Which of these steps are valid? Checking proposed lower bounds for the ⁵P energy of K¹⁵⁺

In K¹⁵⁺, N = 4 electrons move around a fixed nucleus of charge Z = 19. In atomic units their nonrelativistic Hamiltonian is H = Σ h_i + Σ 1/r_ij, with h = −½∇² − Z/r and the second sum over the 6 pairs. We bound E, the lowest energy with total spin S = 2, orbital angular momentum L = 1 and even parity, in the continuum and not just in a basis set. H conserves those and the z components of S and L, so we fix them all. States and levels of H always mean those of this sector. Working is shown rounded, but the final bounds have been verified in interval arithmetic from the exact integrals. Bounds on E are rounded outwards, and other bounds may be too. Some working uses unrounded values, so its last digits may not match, and a number printed as zero may only be small.

Shells and pairs
The levels of h are −Z²/2n², which is −180.5 for the K shell (1s) and −45.125 for the L shell (2s and 2p). Call everything orthogonal to them external, or X. There h ≥ −Z²/18 = −20.06. All the spins are parallel, so the K shell holds at most one electron. The lowest occupation of the shells is KL³, with a one-electron energy of −(7/8)Z² = −315.875. Its only ⁵P term comes from the configuration 1s 2s 2p². Call it Φ. Here are the hydrogenic pair states, with the mean number of pairs that Φ has in each.
pair | number | ⟨r₁₂⟩ | ⟨1/r₁₂⟩
1s2s ³S | 1 | 0.3296 | 3.571
1s2p ³P° | 2 | 0.2832 | 4.289
2s2p ³P° | 2 | 0.4688 | 2.523
2p² ³P | 1 | 0.3799 | 3.117

The upper bound
Summed over the pairs, the repulsion is 3.571 + 2·4.289 + 2·2.523 + 3.117 = 20.31, so the hydrogenic state has the energy −295.56. With Z − q in place of Z in its orbitals, it has −(7/8)(Z² − q²) + 1.069(Z − q). That is least at q = 0.611, and gives E ≤ −295.88. Hydrogenic orbitals with the separate charges 19 for 1s, 18.3 for 2s and 17.6 for 2p, made orthogonal in order of n, give E ≤ −296.15.

A valid lower bound to start from
Bazley's inequality says that 1/r₁₂ ≥ Π(Π r₁₂ Π)⁻¹Π for any projector Π on pair states. For each pair we may choose Π according to where the other electrons are, since that commutes with everything that acts on the pair. Take Π to project on the KL or LL pair states, whichever makes the number of K electrons 1, and Π = 0 if neither does. The resulting Hamiltonian conserves the occupation of the shells. With one K electron, each pair within the K and L shells keeps a repulsion of 1/⟨r₁₂⟩. All other pairs keep nothing.

Φ keeps a repulsion of 3.034 + 2·3.531 + 2·2.133 + 2.632 = 16.99, which gives an energy of −298.88. Each other occupation that occurs in the sector has a floor under its energy.
occupation | one-electron energy ≥ | lowest term | repulsion kept | floor
KL²X | −290.81 | 1s 2s 2p ⁴P° | 8.70 | −282.11
KLX² | −265.74 | 1s 2s ³S | 3.03 | −262.70
Of the remaining occupations that symmetry doesn't rule out, KX³ has the lowest floor, −240.67.
So −298.89 ≤ E ≤ −296.15. Here, as exercises, are some proposals for other steps that a proof might take. We set them knowing the answers, and any of them may be wrong on purpose. An operator inequality has to hold in every state, so one test function can refute it, but only an argument can confirm it.

Proposal 1
Keep part of the repulsion in all the other pair states too. With ψ = 2p² ³P, V = 1/r₁₂ and Q = 1 − |ψ⟩⟨ψ|, use V ≥ 2.63|ψ⟩⟨ψ| + 0.5QVQ.
Check: Bazley's loss Δ = 3.117 − 1/0.3799 = 0.485 is a Schur complement: it is what the coupling QVψ costs when all of QVQ is there to resist it. With only 0.5 of QVQ left, the cost is Δ/0.5 = 0.970, and it is reached by f = [1 + c(r₁₂ − ⟨r₁₂⟩)]ψ with c = 1/(0.5⟨r₁₂⟩) = 5.26. So ψ can keep up to 2.147, and the step is false.

Proposal 2
Sharpen Bazley's inequality for the KL and LL pairs of Φ, by letting a pair that leaves its shells attract with strength κ = 8.4. Those pairs now lose Δ = 3.32 of their repulsion, and the parts of ψ/r₁₂ that leave their shells have a total squared norm of σ² = 18.9. The Schur complement cuts the loss to 1/(1/Δ + κ/σ²) = 1.34. Since −282.11 − κ is still high enough, E ≥ −296.91.
Check: The inequality for each pair is right. But a state pays κ once for every pair whose removal leaves the same shells as removing one of those pairs from KL³. The lowest floor after paying is that of KL²X, which has three such pairs, and falls to −282.11 − 3·8.4 = −307.31. So the step is unproved, and that floor is all that it gives.

Proposal 3
Use the screened 2p orbitals of charge 17.6, with projector p, in place of the hydrogenic ones. For l = 1, bound the one-electron operator by h ≥ −45.13p − 29(1 − p).
Check: In the screened orbital itself ⟨h⟩ = −44.88, so no harm shows there. But h couples it to other orbitals. Its squared overlap with the true 2p is [4·17.6·19/36.6²]⁵ = 0.99271. In the true orbital the left side is −45.12, and the right side is −45.13·0.99271 − 29·0.00729 = −45.01. So the step is false. To find a valid coefficient, note that h + 29 has one negative level with l = 1, and that the next level of h is −20.06. So the mean of its inverse in the screened orbital is at most G = −0.99271/16.12 + 0.00729/8.94 = −0.06075. Since that is negative, h + 29 ≥ p/G. Any coefficient of p up to −29 + 1/G = −45.47 is therefore valid.

Proposal 4
Let the pair state ψ = 1s2p ³P° keep more, at the price of an attraction in every other pair state: 1/r₁₂ ≥ 3.86|ψ⟩⟨ψ| − κ(1 − |ψ⟩⟨ψ|), with κ = 7.
Check: This gives up 4.289 − 3.86 = 0.429 in ψ. Test it on f = [1 + c(r₁₂ − ⟨r₁₂⟩)]ψ, which keeps the electrons further apart and has ⟨ψ|f⟩ = 1. With u = ⟨r₁₂⟩⟨1/r₁₂⟩ − 1 = 0.215, its repulsion is ⟨1/r₁₂⟩ − 2cu + c²u⟨r₁₂⟩, and its weight outside ψ is c² times the variance of r₁₂, which is 0.0143. At the worst c, 1.34, we find that ψ must give up at least 0.215²/(0.215·0.283 + 7·0.0143) = 0.287. The step passes that test, but a test is no proof. For a sufficient condition, the Schur complement shows that it is enough to give up 1/(1/Δ + κ/σ²), where Δ = ⟨1/r₁₂⟩ − 1/⟨r₁₂⟩ = 0.758 and σ² = 5.04 is the variance of 1/r₁₂. That comes to 0.369, so the step is valid.

Proposal 5
Let μ and σ² be the mean and variance of H in Φ. Some level lies within σ of μ, so E ≥ μ − σ.
Check: Here μ = −295.56 and σ² = 31.6. The claim is E ≥ −301.19. But the level within σ of μ needn't be the lowest, unless the second level is above μ + σ = −289.94. What we have proved is that H is at least −282.11 on the sector's states orthogonal to Φ, so by the min-max principle its second level is at least that. So the step is valid here. With that floor as β, Temple's inequality E ≥ μ − σ²/(β − μ) gives E ≥ −297.92.

Proposal 6
Raise the floor under external p electrons. Count the p orbitals χ with radial part r² exp(−3.5r) along with the K and L shells. Then every p orbital orthogonal to all of these has ⟨h⟩ ≥ −11.3.
Check: Made orthogonal to 2p, χ has the weight 0.684 in 3p, at −20.1, and 0.314 in 4p, at −11.3. The combination of those two that is orthogonal to χ has ⟨h⟩ = −(0.314·20.1 + 0.684·11.3)/0.998 = −14.0. So the step is false. In the other direction, an orbital orthogonal to χ has a weight of at most 1 − 0.684 in 3p, and the rest is at −11.3 or above. So ⟨h⟩ ≥ −14.1 is valid.